A ring of 23 squares around 1/2 of a flux quantum

· A B C D ·
E F ○ G H ·
I J ○ ○ K L
M N ○ O P ·
Q R S T U ·
V W · · · ·

A flux f = 1/2 threads the hole ○, and the lettered unit squares are field-free, with Neumann walls. Bound the lowest eigenvalue λ₁ of the continuum magnetic Laplacian.

Bounds, including those on the difference between two levels, are rounded outwards (lower ones down, upper ones up). Gaps and that difference come from the printed bounds.

For an upper bound, let ψ have constant modulus, and let its phase change only across the strips from the hole to the outside: B and S of length 1; CG, EF, GH, IJ, KL, MN, OP and OT of length 2. They cross at right angles in G and O, and add like resistors, to Σ1/length = 6, so λ₁ ≤ π²/(23×6) ≤ 0.0716.

From below, split ψ into its means on the squares and a remainder, which costs at least π². That gives 1/λ₁ ≤ 1/a + 1/π², where a is the lowest level of the squares' graph Laplacian, with the phase π on RS. Less 0.0325, that matrix has these Gaussian pivots:

square | neighbours | diagonal | pivot
A | B F | 1.9675 | 1.968
B | A C | 1.9675 | 1.459
C | B D G | 2.9675 | 2.282
D | C H | 1.9675 | 1.529
E | F I | 1.9675 | 1.968
F | A E J | 2.9675 | 1.706
G | C H | 1.9675 | 1.381
H | D G K | 2.9675 | 1.088
I | E J M | 2.9675 | 2.299
J | F I N | 2.9675 | 1.593
K | H L P | 2.9675 | 2.021
L | K | 0.9675 | 0.473
M | I N Q | 2.9675 | 2.316
N | J M R | 2.9675 | 1.510
O | P T | 1.9675 | 1.968
P | K O U | 2.9675 | 1.418
Q | M R V | 2.9675 | 2.293
R | N Q S W | 3.9675 | 2.436
S | R T | 1.9675 | 1.557
T | O S U | 2.9675 | 1.669
U | P T | 1.9675 | 0.192
V | Q W | 1.9675 | 1.327
W | R V | 1.9675 | 0.0010

All 23 are positive, so a > 0.0325 and λ₁ ≥ 0.0323. On Crouzeix–Raviart triangles of diameter h:

h | edges | Liu's bound | linear Ritz | gap/Ritz | time
1 | 155 | 0.0362 | 0.0471 | 23% | 20 ms
1/2 | 586 | 0.0388 | 0.0432 | 10% | 40 ms
1/4 | 2276 | 0.0400 | 0.0418 | 4.3% | 70 ms
1/8 | 8968 | 0.04051 | 0.04120 | 1.7% | 0.4 s

Given Liu's bound on a higher level, Lehmann–Goerisch with quartic elements encloses two.

f | graph bound | given | λ₁ | λ₂ | strips' bound
1/16 | 0.000618 | λ₃ ≥ 0.246 | 0.0007629 to 0.0007630 | 0.1461 to 0.1463 | π²/8832 ≤ 0.00112
1/8 | 0.00246 | λ₃ ≥ 0.259 | 0.003046 to 0.003047 | 0.1349 to 0.1350 | π²/2208 ≤ 0.00447
1/4 | 0.00978 | λ₃ ≥ 0.298 | 0.01209 to 0.01210 | 0.1053 to 0.1054 | π²/552 ≤ 0.0179
3/8 | 0.0214 | λ₃ ≥ 0.34 | 0.02667 to 0.02668 | 0.07621 to 0.07622 | 3π²/736 ≤ 0.0403
7/16 | 0.0282 | λ₃ ≥ 0.357 | 0.03528 to 0.03529 | 0.06380 to 0.06381 | 49π²/8832 ≤ 0.0548
1/2 | 0.0323 | λ₃ ≥ 0.364 | 0.04084 to 0.04085 | 0.05697 to 0.05698 | π²/138 ≤ 0.0716

At f = 1/2 they avoid crossing by 0.0161 to 0.0162, and the lower quartic state has these probabilities, in percent and uncertified:

   ·  3.1  1.3  0.2 <0.1    ·
 5.9  5.0    ○ <0.1  0.1    ·
 6.9  6.6    ○    ○  1.0  1.0
 7.8  7.5    ○  3.5  2.6    ·
 8.4  7.8  6.2  4.4  3.6    ·
 8.7  8.4    ·    ·    ·    ·